Bounds on LiHe₂H⁶⁺ (line with spacings R, 3R/2 and R, R = 1.25 bohr) carried over from other molecules

Two electrons move in the continuum around fixed nuclei: Li, He(1), He(2) and H lie on a line in that order, with spacings R, 3R/2 and R, where R = 1.25. In atomic units Ĥ = h₁ + h₂ + 1/r₁₂, with h = −∇²/2 − 3/r_Li − 2/r_He(1) − 2/r_He(2) − 1/r_H. Energies omit the nuclear repulsion, 2/1.25 + 6/1.25 + 4/1.875 + 2/3.125 + 6/3.125 + 3/4.375 ≈ 11.779. The point group is C∞v, of whose rotations about the z axis only multiples of 45° are used to sort the states. How well do certified results for other charges and sizes bound the energy E of its lowest singlet and triplet, with no new integral?

Bounds are rounded outwards (lower ones down, upper ones up), with L/κ and its weighted sum rounded down. Percentages come from the printed numbers.

Let another molecule have the certified lower bound L, and fit on some of these centres when enlarged κ times. Scaling gives κT − ΣZ/r + 1/r₁₂ ≥ L/κ with its charges Z, where T is the kinetic energy. From a library of solved molecules of comparable charge and size, a linear program picks some, with weights w that use no more repulsion than Ĥ has (Σw ≤ 1), and leave a share t = 1 − Σwκ ≥ 0 of T. If charges totalling z are missing once w is rounded down, they and tT are bounded like a hydrogenic atom, which costs z²/t for singlets and 5z²/(8t) for triplets. Then E is at least Σ wL/κ less that cost. Each row names a molecule, its charges and the centres that it is put on, and κ is the first two centres' distance here over that in the molecule (rounded up if irrational). The linear program is run with molecules of up to two, three and then four centres, and a run is left out if it closes under a tenth of the remaining gap to the direct upper bound below.

singlets of diatomics | L | κ | Z at Li | Z at He(1) | Z at He(2) | Z at H | L/κ | w
Li₂⁴⁺ (3, 3) on Li, He(1) | −11.539 | 1.25/2 = 0.625 | 3 | 3 | 0 | 0 | −18.463 | 0.5
B₂⁸⁺ (5, 5) on Li, He(1) | −32.327 | 1.25/1.25 = 1 | 5 | 5 | 0 | 0 | −32.327 | 1/30
B₂⁸⁺ (5, 5) on He(2), H | −32.327 | 1.25/1.25 = 1 | 0 | 0 | 5 | 5 | −32.327 | 2/15
B₂⁸⁺ (5, 5) on Li, He(2) | −29.508 | 3.125/2 = 1.5625 | 5 | 0 | 5 | 0 | −18.886 | 4/15
B₂⁸⁺ (5, 5) on He(1), H | −29.508 | 3.125/2 = 1.5625 | 0 | 5 | 0 | 5 | −18.886 | 1/15
weighted sum |  | 1 | 3 | 2 | 2 | 1 | −20.9147 | 1

No charge is missing, so E ≥ −20.9147.

singlets of up to four centres | L | κ | Z at Li | Z at He(1) | Z at He(2) | Z at H | L/κ | w
Li₂H₂⁶⁺ (3, 1, 3, 1) on Li, He(1), He(2), H | −12.993 | 1.25/1.25 = 1 | 3 | 1 | 3 | 1 | −12.993 | 0.5
Li₂H₂⁶⁺ (3, 3, 1, 1) on Li, He(1), He(2), H | −14.911 | 1.25/1.25 = 1 | 3 | 3 | 1 | 1 | −14.911 | 0.5
weighted sum |  | 1 | 3 | 2 | 2 | 1 | −13.9520 | 1

No charge is missing, so E ≥ −13.9520. From above, the library's best singlet trial function for this shape, that of LiHeH₂⁵⁺ (3, 2, 1, 1) on Li, He(1), He(2), H, with κ = 1, has T ≤ 6.787, 1/r₁₂ ≤ 1.362 and Σ1/r ≥ 4.826 at Li, 2.201 at He(1), 0.717 at He(2) and 0.492 at H, so E ≤ 6.787 + (1.362 − 3·4.826 − 2·2.201 − 2·0.717 − 0.492) ≤ −12.657.

triplets of diatomics | L | κ | Z at Li | Z at He(1) | Z at He(2) | Z at H | L/κ | w
Li₂⁴⁺ (3, 3) on Li, He(1) | −11.508 | 1.25/2 = 0.625 | 3 | 3 | 0 | 0 | −18.413 | 0.32
Be₂⁶⁺ (4, 4) on Li, He(1) | −20.686 | 1.25/1.5 = 5/6 | 4 | 4 | 0 | 0 | −24.824 | 0.185
Be₂⁶⁺ (4, 4) on He(2), H | −20.686 | 1.25/1.5 = 5/6 | 0 | 0 | 4 | 4 | −24.824 | 0.175
B₂⁸⁺ (5, 5) on Li, He(2) | −29.508 | 3.125/2 = 1.5625 | 5 | 0 | 5 | 0 | −18.886 | 0.26
B₂⁸⁺ (5, 5) on He(1), H | −29.508 | 3.125/2 = 1.5625 | 0 | 5 | 0 | 5 | −18.886 | 0.06
weighted sum |  | 1 | 3 | 2 | 2 | 1 | −20.8724 | 1

No charge is missing, so E ≥ −20.8724.

triplets of up to three centres | L | κ | Z at Li | Z at He(1) | Z at He(2) | Z at H | L/κ | w
Li₂He⁶⁺ (3, 2, 3) on Li, He(1), He(2) | −14.622 | 1.25/1 = 1.25 | 3 | 2 | 3 | 0 | −11.698 | 4/9
LiHe³⁺ (3, 2) on Li, He(1) | −8.111 | 1.25/2.5 = 0.5 | 3 | 2 | 0 | 0 | −16.222 | 2/9
CBe⁸⁺ (6, 4) on Li, He(1) | −33.279 | 1.25/1.25 = 1 | 6 | 4 | 0 | 0 | −33.279 | 1/6
CBe⁸⁺ (6, 4) on H, He(2) | −33.279 | 1.25/1.25 = 1 | 0 | 0 | 4 | 6 | −33.279 | 1/6
weighted sum |  | 1 | 3 | 2 | 2 | 1 | −19.8970 | 1

No charge is missing, so E ≥ −19.8970.

triplets of up to four centres | L | κ | Z at Li | Z at He(1) | Z at He(2) | Z at H | L/κ | w
LiH₃⁴⁺ (3, 1, 1, 1) on Li, He(1), He(2), H | −7.911 | 1.25/1.5 = 5/6 | 3 | 1 | 1 | 1 | −9.494 | 1/6
Li₃H⁸⁺ (3, 3, 3, 1) on Li, He(1), He(2), H | −18.361 | 1.25/1 = 1.25 | 3 | 3 | 3 | 1 | −14.689 | 4/9
Li₃He⁹⁺ (3, 3, 3, 2) on Li, He(1), He(2), H | −19.726 | 1.25/1 = 1.25 | 3 | 3 | 3 | 2 | −15.781 | 1/9
BH₃⁶⁺ (5, 1, 1, 1) on Li, He(1), He(2), H | −17.998 | 1.25/1.25 = 1 | 5 | 1 | 1 | 1 | −17.998 | 1/6
weighted sum |  | 1 | 3 | 2 | 2 | 1 | −12.8639 | 8/9

No charge is missing, so E ≥ −12.8639. From above, the library's best triplet trial function for this shape, that of LiHeH₂⁵⁺ (3, 2, 1, 1) on Li, He(1), He(2), H, with κ = 1, has T ≤ 7.323, 1/r₁₂ ≤ 0.737 and Σ1/r ≥ 3.846 at Li, 2.960 at He(1), 0.877 at He(2) and 0.556 at H, so E ≤ 7.323 + (0.737 − 3·3.846 − 2·2.960 − 2·0.877 − 0.556) ≤ −11.708.

Solving this system directly shows the losses. In brackets is each bound's distance from the direct upper bound, relative to the ionization energy (the ion's ground energy, from a separate trial function, less this level's upper bound: −7.091 + 12.672 = 5.581 for ¹Σ⁺, −7.091 + 11.813 = 4.722 for ³Σ⁺):

spin | direct enclosure | direct, without electron repulsion | carried lower bounds | carried upper bound
singlet | [−12.672552, −12.672443] | −14.188 (27%) | −20.9147 (148%), −13.9520 (23%) | −12.657 (0.28%)
triplet | [−11.814275, −11.813391] | −12.486 (14%) | −20.8724 (192%), −19.8970 (171%), −12.8639 (22%) | −11.708 (2.2%)